Gap at charge neutrality of a Dirac cone in a centred rectangular superlattice with plane group c2mm

In the infinite plane, H = σ·p + U + mσz with p = −i∇ and

U = −0.6 C₁
m = 0.1 − 0.5 C₂
C₁ = cos x cos y
C₂ = cos 2x

The coordinates are the phases of the reciprocal basis vectors b₁ and b₂, the second anticlockwise of the first, and energies are in units of ħ|b₁| times the cone's velocity. Reciprocal vectors G = (h, j) have integer entries with h + j even, and |G|² = h² + 2j². Number the bands in order as …, −1, 1, …, continuing from the bare cones. Bound Δ = min E₁(k) − max E₋₁(k).

Bounds, including those on ‖W‖ and |k| below, are rounded outwards (lower ones down, upper ones up). Percentages and bounds on Δ come from the printed numbers.

Subdivision and term-by-term estimates bound the two entries of W = U + mσz: −1 ≤ 0.1 − 0.6 C₁ − 0.5 C₂ ≤ 0.7 and −0.7 ≤ −0.1 − 0.6 C₁ + 0.5 C₂ ≤ 1. So ‖W‖ ≤ 1.

H has no lowest level, so a truncated matrix A gives no bound by itself. In the window |E| < 0.93, and for |k| ≤ 1.061, an omitted wave keeps a margin d = |G| − 1.061 − 1 − 0.93. If every d is positive, the omitted block of H − E has an inverse between ±1/d, even while W is being switched on. So by the Schur complement, with N states kept, bands −1 and 1 lie between levels N/2 and N/2 + 1 of A − R and the same levels of A + R, where R = Σ W|p⟩⟨p|W/d over the omitted states. A bound counts only if it falls inside the window. Where a coarse search puts the edges:

states | least d | E₋₁ at Γ, in A | certified | E₁ at Γ, in A | certified
18 | (√11 − 1.061) − 1.93 ≈ 0.33 | −0.0837 | [−0.093, −0.074] | 0.0837 | [0.074, 0.093]
46 | (√24 − 1.061) − 1.93 ≈ 1.91 | −0.08356 | [−0.08358, −0.08354] | 0.08356 | [0.08354, 0.08358]

In A, E₋₁ is too low with 18 states, and E₁ is too high with 18 states. The lattice's symmetries, with the spin turned to match and time reversed for each reflection, leave 1/4 of the zone, a quadrilateral with corners Γ = (0, 0), (1, 0), (1, 1/4) and (0, 3/4).

k | bare cones | E₋₁ | E₁
Γ | 0, 0 | [−0.084, −0.083] | [0.083, 0.084]
(1/2, 1/2) | −0.87, 0.87 | [−0.778, −0.777] | [0.777, 0.778]
(1, 0) | −1.00, 1.00 | [−0.721, −0.719] | [0.719, 0.721]
(1, 1/4) | −1.06, 1.06 | [−0.785, −0.783] | [0.783, 0.785]

A is affine in k. On a triangle, the top Ritz value of A + R in the centre's states up to band −1 is convex, and so greatest at a corner. Six triangles give E₋₁ ≤ −0.008:

corners | top Ritz value there
Γ, (1/2, 0), (1/2, 1/8) | −0.018, −0.436, −0.467
Γ, (1/2, 1/8), (1/2, 1/2) | −0.011, −0.441, −0.756
Γ, (1/2, 1/2), (0, 3/4) | −0.008, −0.741, −0.714
(1/2, 0), (1, 0), (1/2, 1/8) | −0.442, −0.711, −0.459
(1/2, 1/8), (1, 0), (1, 1/4) | −0.470, −0.697, −0.765
(1/2, 1/8), (1, 1/4), (1/2, 1/2) | −0.463, −0.760, −0.728

For E₁, add to A − R a large multiple of the projector on the centre's states up to band −1. By its rank, the least eigenvalue is still at most the level that bounds E₁. That is concave, and so least at a corner. Six triangles give E₁ ≥ 0.008:

corners | least eigenvalue there
Γ, (1/2, 0), (1/2, 1/8) | 0.018, 0.435, 0.467
Γ, (1/2, 1/8), (1/2, 1/2) | 0.011, 0.441, 0.755
Γ, (1/2, 1/2), (0, 3/4) | 0.008, 0.740, 0.713
(1/2, 0), (1, 0), (1/2, 1/8) | 0.442, 0.711, 0.459
(1/2, 1/8), (1, 0), (1, 1/4) | 0.470, 0.697, 0.765
(1/2, 1/8), (1, 1/4), (1/2, 1/2) | 0.463, 0.759, 0.727

Conversely, E₋₁ ≥ −0.083573 at Γ and E₁ ≤ 0.083573 there too, so Δ ≤ 0.167146. The slack is the distance to that, as a share of its size. Now bisect the worst cell repeatedly, each half keeping its parent's bound if that is better.

triangles | max E₋₁ ≤ | min E₁ ≥ | Δ ≥ | slack | time
6 + 6 | −0.008 | 0.008 | 0.016 | 90% | 66 ms
24 + 24 | −0.068 | 0.068 | 0.136 | 19% | 0.3 s
100 + 100 | −0.083545 | 0.083545 | 0.167090 | 0.034% | 1.3 s

So 0.167090 ≤ Δ ≤ 0.167146. Discarding the cells whose bounds rule them out puts the maximum within 0.0042 of Γ and the minimum within 0.0042 of Γ, up to symmetry.